Four electrons on a sphere

Four electrons move on a continuous sphere of radius R = 0.5 bohr. In units of R and ħ²/mR², and with angular momenta l, H = Σ½lᵢ² + ΣV over six pairs, with V = 0.5/r along the chord r. E is the lowest level of symmetry ¹Gᵉ.

Bounds are rounded outwards (lower ones down, upper ones up). Gaps come from the printed numbers.

Shells l = 0, 1, 2, 3, … have energies 0, 1, 3, 6, … This symmetry first occurs in the configuration sp²d, and has 1, 1, 1, 4, 3, 6, 6, … multiplets at kinetic energies 5, 6, 7, 8, 9, 10, 12, … So r ≤ 2 gives E ≥ 5 + 6 × 0.25 = 6.5.

In Legendre polynomials 1/r = ΣPₖ and r = 4/3 − (4/5)P₁ − (4/21)P₂ − (4/45)P₃ − … By exchange symmetry and angular momentum J, that state and the first of some other symmetries have these numbers of pairs.
pair | J | ⟨1/r⟩ = ⟨P₀⟩ + ⟨P₁⟩ + … | ⟨r⟩ | ¹Gᵉ | ³Gᵉ | ⁵Fᵉ | ⁵Dᵉ
sp, antisymmetric | 1 | 1 − 1/3 = 2/3 | 8/5 | 3/2 | 3/2 | 2 | 2
sp, symmetric | 1 | 1 + 1/3 = 4/3 | 16/15 | 1/2 | 1/2 | 0 | 0
sd, antisymmetric | 2 | 1 + 0 − 1/5 = 4/5 | 48/35 | 0 | 1 | 1 | 1
sd, symmetric | 2 | 1 + 0 + 1/5 = 6/5 | 136/105 | 1 | 0 | 0 | 0
p², antisymmetric | 1 | 1 + 0 − 1/5 = 4/5 | 48/35 | 0 | 0 | 1 | 1
p², symmetric | 2 | 1 + 0 + 1/25 = 26/25 | 232/175 | 1 | 1 | 0 | 0
pd, antisymmetric | 1 | 1 − 1/15 + 1/5 − 9/35 = 92/105 | 48/35 | 0 | 0 | 0 | 9/10
pd, antisymmetric | 2 | 1 + 1/5 − 1/5 − 3/35 = 32/35 | 128/105 | 0 | 0 | 2/3 | 1/6
pd, antisymmetric | 3 | 1 − 2/5 + 2/35 − 3/245 = 158/245 | 1208/735 | 3/2 | 3/2 | 4/3 | 14/15
pd, symmetric | 3 | 1 + 2/5 + 2/35 + 3/245 = 72/49 | 736/735 | 1/2 | 1/2 | 0 | 0
For ¹Gᵉ, first order is 5 + 0.5 × (1.0000 + 0.6667 + 1.2000 + 1.0400 + 0.9673 + 0.7347), so E ≤ 7.805. Bazley's V ≥ Π(ΠV⁻¹Π)⁻¹Π, with Π projecting on this configuration, puts 1/⟨r⟩ for ⟨1/r⟩, giving 5 + 0.5 × (0.9375 + 0.4688 + 0.7721 + 0.7543 + 0.9127 + 0.4993) ≈ 7.172, but the untouched levels start at 6, so only that much is proved.

Projecting V + c on all products under a kinetic cut leaves the others above cut − 6c. For example 1/(V + 3.8) ≈ 0.235 − 0.0217P₁ − 0.0177P₂ − 0.0149P₃ − … Against Rayleigh–Ritz there, relative to the Coulomb shift 2.66:
cut | multiplets | c | lower | upper | gap | time
8 | 3 | 0 | 7.278 | 7.739 | 17% | 10 ms
9 | 7 | 0.2 | 7.395 | 7.717 | 12% | 30 ms
12 | 16 | 0.7 | 7.508 | 7.682 | 6.5% | 60 ms
14 | 35 | 1 | 7.537 | 7.672 | 5.1% | 0.11 s
19 | 82 | 1.8 | 7.570 | 7.663 | 3.5% | 0.25 s
24 | 172 | 2.7 | 7.589 | 7.658 | 2.6% | 0.67 s
31 | 352 | 3.8 | 7.601 | 7.656 | 2.1% | 3.6 s
At the last cut c = 0 would give 7.555. Altogether 7.601 ≤ E ≤ 7.656. In the trial state's main configurations, the projected (and trial) state has weight 0.947 (0.934) in sp²d, 0.040 (0.048) in s²d², 0.004 (0.006) in p²d², 0.004 (0.005) in p³f and 0.002 (0.002) in spdf, and its pairs average P₁ ≈ −0.162 (−0.165), P₂ ≈ 0.029 (0.023) and P₃ ≈ −0.010 (−0.012).

The same method encloses those other symmetries' lowest levels.
symmetry | first in | first order | lowest level | against E
³Gᵉ | sp²d | 5 + 0.5 × (1.0000 + 0.6667 + 0.8000 + 1.0400 + 0.9673 + 0.7347) ≈ 7.604 | [7.474, 7.527] | 0.074 to 0.182 below
⁵Fᵉ | sp²d | 5 + 0.5 × (1.3333 + 0.8000 + 0.8000 + 0.6095 + 0.8599) ≈ 7.201 | [7.1870, 7.1891] | 0.4119 to 0.4690 below
⁵Dᵉ | sp²d | 5 + 0.5 × (1.3333 + 0.8000 + 0.8000 + 0.7886 + 0.1524 + 0.6019) ≈ 7.238 | [7.2235, 7.2262] | 0.3748 to 0.4325 below